Casimir bounds for Fe₇Cu₃ as a triangulated polyhedron with 10 vertices

Sites 1, 3, 4, 6, 7, 9, 10 are Fe³⁺ (s = 5/2); sites 2, 5, 8 are Cu²⁺ (s = 1/2). H = Σ J Sᵢ·Sⱼ over 24 bonds (model values, cm⁻¹):
J = 20 on 1–2, 1–5, 1–8, 2–3, 2–4, 2–9, 2–10, 3–5, 4–5, 5–6, 5–7, 6–8, 7–8, 8–9, 8–10
J = 10 on 3–4, 4–7, 4–10, 6–7, 7–10, 9–10
J = −10 on 2–5, 2–8, 5–8
Bound E₀, the lowest of its 2,239,488 energies, by splitting H into solvable pieces.

Bounds are rounded outwards (lower ones down, upper ones up). Gaps, the slack and its shares come from the printed numbers.

If H is a sum of pieces, E₀ is at least the sum of their lowest eigenvalues. S(A) sums the spins on the sites A, so S(A)² = Σ s(s+1) + 2Σ Sᵢ·Sⱼ. Two such spins of sizes a and b, coupled to c (written a ⊗ b → c), have S(A)·S(B) = [c(c+1) − a(a+1) − b(b+1)]/2. Images are under the 6 symmetries generated by (3 9)(4 10)(5 8) and (2 5)(6 9)(7 10).

Minimizing each bond, E₀ ≥ −15×20×(1/2)×(5/2 + 1) − 3×10×(1/2)×(1/2) − 6×10×(5/2)×(5/2 + 1) = −1057.5. That would need S₄·S(2,3,5,7,10) = −2×1.75 − 3×8.75 = −29.75, below its minimum −23.75.

A star is a site with some of its neighbours. A linear program shares the couplings among stars:
  20 S₂·S(1,3,4,9,10) ≥ −20×(1/2)×(25/2 + 1) = −135; likewise S₅·S(1,3,4,6,7) and S₈·S(1,6,7,9,10)
  5 S₄·S(3,7) ≥ −5×(5/2)×(5 + 1) = −75; likewise S₄·S(3,10), S₇·S(4,6), S₇·S(6,10), S₁₀·S(4,9) and S₁₀·S(7,9)
  −10 S₂·S₅ ≥ −10×(1/2)×(1/2) = −2.5; likewise S₂·S₈ and S₅·S₈
Pairs in several pieces get their full J: 2×5 = 10 on 3–4, 4–7 (and pairs equivalent by symmetry). So E₀ ≥ −3×135 − 6×75 − 3×2.5 = −862.5. No weights do better: ⟨Sᵢ·Sⱼ⟩ = −1.75 on 1–2, 1–5, 1–8; −1.25 on 2–3, 2–4, 2–9, 2–10, 3–5, 4–5, 5–6, 5–7, 6–8, 7–8, 8–9, 8–10; 0.25 on 2–5, 2–8, 5–8; −8.75 on 3–4, 6–7, 9–10; −6.25 on 4–7, 4–10, 7–10 obeys all such inequalities at this energy. But it makes S(4,7,10)² = 26.25 + 2×(−3×6.25) = −11.25, below its minimum 0.75.

Adding triangles and tetrahedra:
  10 S₂·S(1,3,4) ≥ −10×(1/2)×(15/2 + 1) = −42.5; likewise S₂·S(1,9,10), S₅·S(1,3,4), S₅·S(1,6,7), S₈·S(1,6,7) and S₈·S(1,9,10)
  5 S(2,3,4,5)² ≥ 0; likewise S(2,8,9,10)² and S(5,6,7,8)²
  5 S(4,7,10)² ≥ 5×(1/2)×(3/2) = 3.75
  −20 S₂·S₅ ≥ −20×(1/2)×(1/2) = −5; likewise S₂·S₈ and S₅·S₈
Pairs in several pieces get their full J: 2×10 = 20 on 1–2, 2–3, 2–4; 10 − 20 = −10 on 2–5 (and pairs equivalent by symmetry). Subtract the squares' s(s+1) terms, 30×0.75 + 45×8.75 = 416.25. So E₀ ≥ −6×42.5 + 3.75 − 3×5 − 416.25 = −682.5. Bicliques such as S(2,5)·S(1,3,4,8) gain nothing.

S(A)², S(B)² and S(A)·S(B) commute, so mixed pieces are solvable too, bonded or not:
  −(12/5) S₁·S(3,4,6,7,9,10) + (3/5) S(3,4,6,7,9,10)² is least at 5/2 ⊗ 5 → 15/2: −(12/5)×(25/2) + (3/5)×30 = −12
  (7/10) S(4,7,10)·S(1,2,5,8) + (3/2) S(4,7,10)² + (31/40) S(1,2,5,8)² is least at 1/2 ⊗ 1 → 1/2: (7/10)×(−1) + (3/2)×(3/4) + (31/40)×2 = 79/40
  (369/20) S₂·S(1,3,4,9,10) + (33/40) S(1,3,4,9,10)² is least at 1/2 ⊗ 11/2 → 5: (369/20)×(−13/4) + (33/40)×(143/4) = −975/32 [3 images]
  (6/5) S₄·S(2,3,5,7,10) + (11/40) S(2,3,5,7,10)² is least at 5/2 ⊗ 9/2 → 2: (6/5)×(−55/4) + (11/40)×(99/4) = −1551/160 [3 images]
  −(8/5) S(3,4)·S(1,6,9) + (43/20) S(3,4)² + (7/40) S(1,6,9)² is least at 2 ⊗ 15/2 → 19/2: −(8/5)×15 + (43/20)×6 + (7/40)×(255/4) = 9/160 [3 images]
  −(9/10) S(2,3)·S(7,10) + (1/2) S(2,3)² + (3/10) S(7,10)² is least at 3 ⊗ 4 → 7: −(9/10)×12 + (1/2)×12 + (3/10)×20 = 6/5 [6 images]
  −(121/10) S₂·S₅ ≥ −(121/10)×(1/2)×(1/2) = −121/40; likewise S₂·S₈ and S₅·S₈
Pairs in several pieces get their full J: 369/20 + 31/20 = 20 on 1–2; 2×33/20 + 2×7/20 − 8/5 − 12/5 = 0 on 1–3; 2×33/20 + 7/10 − 8/5 − 12/5 = 0 on 1–4; 369/20 + 1 + 11/20 = 20 on 2–3; 369/20 + 6/5 + 7/10 + 11/20 − 9/10 = 20 on 2–4; 31/20 + 11/20 − 121/10 = −10 on 2–5; 7/10 + 2×11/20 − 2×9/10 = 0 on 2–7; 43/10 + 2×33/20 + 2×6/5 = 10 on 3–4; 33/20 + 6/5 + 7/20 − 2×8/5 = 0 on 3–6; 33/20 + 6/5 + 11/20 − 2×9/10 − 8/5 = 0 on 3–7; 3 + 33/20 + 3×6/5 + 2×3/5 + 11/20 = 10 on 4–7 (and pairs equivalent by symmetry). Subtract the squares' s(s+1) terms, (224/5)×(35/4) + (279/40)×(3/4) = 63557/160. So E₀ ≥ −12 + 79/40 − 3×975/32 − 3×1551/160 + 3×9/160 + 6×6/5 − 3×121/40 − 63557/160 = −10589/20.

Any state's mean energy bounds E₀ from above. A collinear state with 2, 4, 5, 6, 8, 9 down frustrates 2–4, 2–9, 4–5, 5–6, 6–8, 7–10, 8–9 and gives −5×62.5 − 9×25 − 3×2.5 + 6×25 + 62.5 = −332.5. In a coupled state Sᵢ acts as gᵢS(A) (projection theorem), with g = 1 at first. Joining A to B adds the energy K times the product S(A)·S(B), where K = Σ J gᵢgⱼ over the bonds between them:
  Align S(2,5,8) to 3/2: g = 1/3, inner bonds −3×10×0.25 = −7.5.
  Align S(3,7) to 5: g = 1/2.
  Align S(4,6) to 5: g = 1/2.
  S(3,7) with S(4,6), 5 ⊗ 5 → 4: product (20 − 30 − 30)/2 = −20, K = 3×10×(1/2)×(1/2) = 7.5, energy −150; g scales by 1/2 and 1/2.
  S(3,4,6,7) with S₉, 4 ⊗ 5/2 → 13/2: product (48.75 − 20 − 8.75)/2 = 10, K = 0, energy 0; g scales by (20 + 10)/48.75 = 8/13 and 5/13.
  S(3,4,6,7,9) with S₁₀, 13/2 ⊗ 5/2 → 4: product (20 − 48.75 − 8.75)/2 = −18.75, K = 2×10×(2/13) + 10×(5/13) = 90/13, energy −3375/26; g scales by (48.75 − 18.75)/20 = 3/2 and −1/2.
  S₁ with S(3,4,6,7,9,10), 5/2 ⊗ 4 → 13/2: product (48.75 − 8.75 − 20)/2 = 10, K = 0, energy 0; g scales by (8.75 + 10)/48.75 = 5/13 and 8/13.
  S(1,3,4,6,7,9,10) with S(2,5,8), 13/2 ⊗ 3/2 → 5: product (30 − 48.75 − 3.75)/2 = −11.25, K = 3×20×(1/3)×(5/13) + 8×20×(24/169)×(1/3) + 2×20×(1/3)×(60/169) + 2×20×(−4/13)×(1/3) = 620/39, energy −2325/13.
So E₀ ≤ −7.5 − 150 − 3375/26 − 2325/13 = −6060/13, with S = 5.

method | certified E₀ | relative gap to −492.79
24 bonds | ≥ −1057.50 | 115%
+ 454 stars | ≥ −862.50 | 75%
+ 24 triangles and tetrahedra | ≥ −682.50 | 38%
+ 78 bicliques | ≥ −682.50 | 38%
20 pieces as above | ≥ −529.45 | 7.4%
best mixed pieces found (0.4 s) | ≥ −525.91 | 6.7%
SDP, ⟨O†O⟩ ≥ 0 for O linear in the spins (12 moments, <0.1 s) | ≥ −720.67 | 46%
SDP, O quadratic (189 moments, 0.2 s) | ≥ −506.45 | 2.8%
collinear | ≤ −332.50 | 33%
coupled | ≤ −466.15 | 5.4%
matrix-product state (80 multiplets kept, S = 5, 3 s) | ≤ −492.79 | 0

Uncertified ⟨Sᵢ·Sⱼ⟩, averaged over images, in the matrix-product state (coupled state in brackets): −1.49 (−1.44) on 1–2, −0.74 (−0.80) on 2–3, −0.06 (0.03) on 2–4, 0.24 (0.25) on 2–5, −6.43 (−5.74) on 3–4, −3.59 (−3.59) on 4–7. The last split's slack, −492.79 + 529.45 = 36.66, divides among its pieces by how far their means in that state (from unrounded correlations) exceed their minima:
piece | mean | minimum | share with images
−1.6 S(3,4)·S(1,6,9) + 2.15 S(3,4)² + 0.175 S(1,6,9)² | 4.87 | 9/160 | 39%
−0.9 S(2,3)·S(7,10) + 0.5 S(2,3)² + 0.3 S(7,10)² | 2.55 | 1.2 | 22%
0.7 S(4,7,10)·S(1,2,5,8) + 1.5 S(4,7,10)² + 0.775 S(1,2,5,8)² | 9.8 | 1.975 | 21%
1.2 S₄·S(2,3,5,7,10) + 0.275 S(2,3,5,7,10)² | −8.72 | −1551/160 | 8%
18.45 S₂·S(1,3,4,9,10) + 0.825 S(1,3,4,9,10)² | −29.59 | −975/32 | 7%
−12.1 S₂·S₅ | −2.86 | −3.025 | 1%
−2.4 S₁·S(3,4,6,7,9,10) + 0.6 S(3,4,6,7,9,10)² | −11.80 | −12 | 1%
Rounding makes the shares total 99%.